The critical coupling of a well with an algebraic tail in three dimensions

(a) A particle in three dimensions has H = p² − λv, with ħ = 1, v = y³ and y = 1/(1 + r²). Enclose the coupling λ₁ above which it has a negative level.
(b) Enclose the coupling λ₁ above which it has a negative level with angular momentum ℓ = 2. The rest is as in (a).
(c) Enclose the coupling λ₁ above which it has a negative level with angular momentum ℓ = 3. The rest is as in (a).

Bounds are rounded outwards (lower ones down, upper ones up), and β is rounded up. Gaps and percentages come from the rounded numbers as printed.

(a) The lowest state f is radial. Here ∇²f = f″ + 2f′/r, with weight r². Below, f, g, h and both sides of the rule for −∇² carry an unwritten factor √y, which gives the zero-energy decay. Let G invert f ↦ −∇²f; here −∇² takes yⁿ to (4n + 2)[(n + 3/2)yⁿ⁺² − nyⁿ⁺¹]. Then 1/λ₁ is the top eigenvalue of the positive Birman–Schwinger operator K = Gv. The trace of K is ∫rv dr = 1/4, so λ₁ ≥ 4.

For f > 0 and g = Kf, −∇²g = vf, so Barta's inequality and the Rayleigh quotient of g give inf f/g ≤ λ₁ ≤ ∫vfg/∫vg². Integrals use ∫yⁿ⁺¹/∫yⁿ = (2n − 1)/(2(n + 1)) with that factor squared and the weight, in units of ∫y².

With f = 1, vf = y³ and g = (1/15)h, where h = 2 + y.
  (2 + y)(f/g − 5) = 5 − 5y = 5(1 − y) ≥ 0
  ∫vfh = 1 + 5/16 = 21/16
  ∫vh² = 2 + 5/4 + 7/32 = 111/32
So λ₁ ≥ 5 and λ₁ ≤ 15·(21/16)/(111/32) = 210/37 < 5.67568.

With f = 2 + y, vf = 2y³ + y⁴ and g = (1/35)h, where h = 12 + 6y + y².
  (12 + 6y + y²)(f/g − 105/19) = 70/19 + 35y/19 − 105y²/19 = (1 − y)(70/19 + 105y/19) ≥ 0
  ∫vfh = 12 + 15/2 + 7/4 + 21/128 = 2741/128
  ∫vh² = 72 + 45 + 105/8 + 63/32 + 33/256 = 33849/256
So λ₁ ≥ 105/19 > 5.52631 and λ₁ ≤ 35·(2741/128)/(33849/256) < 5.66841.

By the trace, K's other eigenvalues are at most 1/4 − 33849/191870 ≤ 0.074 = β. This f has ∫vf² = 2 + 5/4 + 7/32 = 111/32, and Temple's inequality for K gives λ₁ ≥ (∫vfg − β∫vf²)/(∫vg² − β∫vfg) = (2741/4480 − 0.074·(111/32))/(33849/313600 − 0.074·(2741/4480)) > 5.66764.

So 5.66764 ≤ λ₁ ≤ 5.66841, a gap of 0.014% of λ₁ itself. Numerically (uncertified) λ₁ ≈ 5.668189. On the same scale the lower bounds 4.00000, 5.00000, 5.52631 and 5.66764 miss it by 29%, 12%, 2.5% and 0.0097%, and the upper bounds 5.67568 and 5.66841 by 0.13% and 0.0039%.

(b) Writing ψ = r²Yf(r), with Y a spherical harmonic, makes f a radial function in 7 dimensions, with ∇²f = f″ + 6f′/r and weight r⁶. Below, f, g, h and both sides of the rule for −∇² carry an unwritten factor y^(5/2), which gives the zero-energy decay. Let G invert f ↦ −∇²f; here −∇² takes yⁿ to (4n + 10)[(n + 7/2)yⁿ⁺² − nyⁿ⁺¹]. The trace of K is ∫rv dr/5 = 1/20, so λ₁ ≥ 20.

Integrals use ∫yⁿ⁺¹/∫yⁿ = (2n + 3)/(2(n + 5)) with that factor squared and the weight, in units of ∫y².

With f = 1, vf = y³ and g = (1/315)h, where h = 2 + 5y.
  (2 + 5y)(f/g − 45) = 225 − 225y = 225(1 − y) ≥ 0
  ∫vfh = 1 + 45/32 = 77/32
  ∫vh² = 2 + 45/8 + 275/64 = 763/64
So λ₁ ≥ 45 and λ₁ ≤ 315·(77/32)/(763/64) = 6930/109 < 63.58.

With f = 2 + 5y, vf = 2y³ + 5y⁴ and g = (1/495)h, where h = 12 + 30y + 25y².
  (12 + 30y + 25y²)(f/g − 258/5) = 1854/5 + 927y − 1290y² = (1 − y)(363 + 1290y) + 39/5 ≥ 0
  ∫vfh = 12 + 135/4 + 275/8 + 3575/256 = 24087/256
  ∫vh² = 72 + 405/2 + 4125/16 + 10725/64 + 24375/512 = 382719/512
So λ₁ ≥ 258/5 = 51.6 and λ₁ ≤ 495·(24087/256)/(382719/512) < 62.31.

So 51.60 ≤ λ₁ ≤ 62.31, a gap of 17% of λ₁ itself. Numerically (uncertified) λ₁ ≈ 61.892. On the same scale the lower bounds 20.00, 45.00 and 51.60 miss it by 68%, 27% and 17%, and the upper bounds 63.58 and 62.31 by 2.7% and 0.68%.

(c) Writing ψ = r³Yf(r), with Y a spherical harmonic, makes f a radial function in 9 dimensions, with ∇²f = f″ + 8f′/r and weight r⁸. Below, f, g, h and both sides of the rule for −∇² carry an unwritten factor y^(7/2), which gives the zero-energy decay. Let G invert f ↦ −∇²f; here −∇² takes yⁿ to (4n + 14)[(n + 9/2)yⁿ⁺² − nyⁿ⁺¹]. The trace of K is ∫rv dr/7 = 1/28, so λ₁ ≥ 28.

Integrals use ∫yⁿ⁺¹/∫yⁿ = (2n + 5)/(2(n + 7)) with that factor squared and the weight, in units of ∫y².

With f = 1, vf = y³ and g = (1/693)h, where h = 2 + 7y.
  (2 + 7y)(f/g − 77) = 539 − 539y = 539(1 − y) ≥ 0
  ∫vfh = 1 + 77/40 = 117/40
  ∫vh² = 2 + 77/10 + 637/80 = 1413/80
So λ₁ ≥ 77 and λ₁ ≤ 693·(117/40)/(1413/80) = 18018/157 < 114.8.

With f = 2 + 7y, vf = 2y³ + 7y⁴ and g = (1/1001)h, where h = 12 + 42y + 49y².
  (12 + 42y + 49y²)(f/g − 87) = 958 + 3353y − 4263y² = (1 − y)(910 + 4263y) + 48 ≥ 0
  ∫vfh = 12 + 231/5 + 637/10 + 4459/128 = 100311/640
  ∫vh² = 72 + 1386/5 + 1911/4 + 13377/32 + 40817/256 = 1797661/1280
So λ₁ ≥ 87 and λ₁ ≤ 1001·(100311/640)/(1797661/1280) < 111.8.

So 87.0 ≤ λ₁ ≤ 111.8, a gap of 23% of λ₁ itself. Numerically (uncertified) λ₁ ≈ 110.21. On the same scale the lower bounds 28.0, 77.0 and 87.0 miss it by 75%, 30% and 21%, and the upper bounds 114.8 and 111.8 by 4.2% and 1.4%.